Delsarte–Yudin bounds for 24 particles on the sphere S² with the flat-topped repulsion exp(−(r/0.6)³)

N = 24 classical particles lie on the unit sphere in ℝ³, and r is the chord between two. The energy E sums exp(−(r/0.6)³) over all 276 pairs, and E₀ is its minimum. Particles may coincide.

Bounds are rounded outwards (lower ones down, upper ones up). Gaps and the slack on the trial come from the printed bounds.

Write exp(−(r/0.6)³) as f(t), with t = x·y = 1 − r²/2. The zonal polynomials of S² are P₁ = t, P₂ = (3t² − 1)/2, P₃ = (5t³ − 3t)/2, P₄ = (35t⁴ − 30t² + 3)/8, P₅ = (63t⁵ − 70t³ + 15t)/8, … By the addition theorem, each structure factor S_k = 1 + (1/12) Σ_pairs P_k(t) is a sum of squares. For h = Σ c_k P_k,
E = 288 c₀ − 12 h(1) + Σ_pairs (f − h) + 12 Σ_(k≥1) c_k S_k,
so E₀ ≥ 288 c₀ − 12 h(1) if h ≤ f and c₁, c₂, … ≥ 0. Numerically f = 0.0812 + 0.215 P₁ + 0.276 P₂ + 0.257 P₃ + 0.181 P₄ + 0.0896 P₅ + 0.0165 P₆ − 0.0236 P₇ − 0.0342 P₈ − 0.0278 P₉ + … The negative P₇ term rules out h = f.

Linear programs find h, and interval arithmetic proves h ≤ f. The dual optimum (uncertified) gives a particle w partners at each contact point t, and its first negative S_k shows the least degree worth trying next. Up to degree 1 nothing beats h = 0 noticeably.
degree | t (w) with w ≥ 0.01 | f(t) | lower bound | next S_k ≤ −0.002 (k ≤ 30) | seconds
2 | −1 (5.7), 0.273 (17.3) | <10⁻¹², 0.0003 | 0.06 | S₃ = −11 | 0.07
3 | −0.6 (11.4), 0.5 (11.6) | 3×10⁻¹², 0.01 | 1.36 | S₄ = −7.0 | 0.1
4 | −1 (2.5), −0.333 (11.6), 0.6 (8.9) | <10⁻¹², 2×10⁻⁹, 0.036 | 3.90 | S₅ = −6.7 | 0.08
5 | −0.792 (6.1), −0.076 (9.9), 0.668 (6.9) | <10⁻¹², 4×10⁻⁷, 0.082 | 6.77 | S₆ = −4.2 | 0.09
7 | −1 (1.2), −0.657 (6.5), −0.004 (8.5), 0.653 (6.6), 1 (0.21) | <10⁻¹², <10⁻¹², 2×10⁻⁶, 0.069, 1 | 7.897 | S₉ = −0.14 | 0.1
9 | −1 (1.2), −0.655 (6.5), 0 (8.5), 0.655 (6.5), 1 (0.2) | <10⁻¹², <10⁻¹², 2×10⁻⁶, 0.07, 1 | 7.897 | S₁₀ = −0.97 | 0.1
12 | −0.999 (1.2), −0.663 (6.3), −0.105 (3.8), 0.069 (5.1), 0.659 (6.4), 1 (0.19) | <10⁻¹², <10⁻¹², 2×10⁻⁷, 8×10⁻⁶, 0.074, 1 | 7.957 | S₁₉ = −0.051 | 0.1
30 | −0.999 (1.2), …, −0.092 (4), 0.075 (4.8), 0.66 (6.4), 1 (0.19) | <10⁻¹², …, 3×10⁻⁷, 9×10⁻⁶, 0.075, 1 | 7.958 | – | 0.2

The best of 300 descents has, numerically, the point group O and the same distances around every particle, with t from −0.966 to 0.747. Its S_k start 0, 0, 0, 0.00055, 0, 0.016, 0, 2.6, 4.0. Its verified energy gives 7.958 ≤ E₀ ≤ 8.790. Relative to the upper bound, the gap is 99% at degree 2, 85% at 3, 56% at 4, 23% at 5, 10% at 7, 10% at 9, 9.5% at 12 and 9.5% at 30.

A short certificate is exactly
h = 0.06905 + 0.1875 P₁ + 0.2441 P₂ + 0.2293 P₃ + 0.1619 P₄ + 0.0832 P₅ + 0.0249 P₆,
with h ≤ f proved on 28 subintervals. It has h(1) = 0.99995 against f(1) = 1, so E₀ ≥ 7.887. Its slack on the trial is 0.903. From unrounded values, the S_k supply 0.6% of that. The table shares out the rest, assigning the trial's pairs to the nearest local minimum of f − h.
t | P₁, P₂, P₃, P₄, P₅, P₆ | f | h | pairs | share of slack
−1 | −1, 1, −1, 1, −1, 1 | <10⁻¹² | −0.00005 | 24 | 5.1%
−0.657 | −0.657, 0.147, 0.277, −0.429, 0.286, 0.013 | <10⁻¹² | −0.00003 | 72 | 6.8%
−0.003 | −0.003, −0.5, 0.004, 0.375, −0.006, −0.312 | 2×10⁻⁶ | −0.00007 | 108 | 25.3%
0.653 | 0.653, 0.14, −0.283, −0.429, −0.277, 0.025 | 0.06880 | 0.06879 | 72 | 62.2%
1 | 1, 1, 1, 1, 1, 1 | 1.00000 | 0.99995 | 0 | 0%

The same h gives E₀ ≥ 0.034525N² − 0.499975N for every N.
N | lower | trial's sites × occupancy | upper
22 | 5.710 | 22×1 | 6.197
23 | 6.764 | 23×1 | 7.496
24 | 7.887 | 24×1 | 8.790
25 | 9.07 | 1×2 + 23×1 | 10.31
26 | 10.33 | 4×2 + 18×1 | 11.79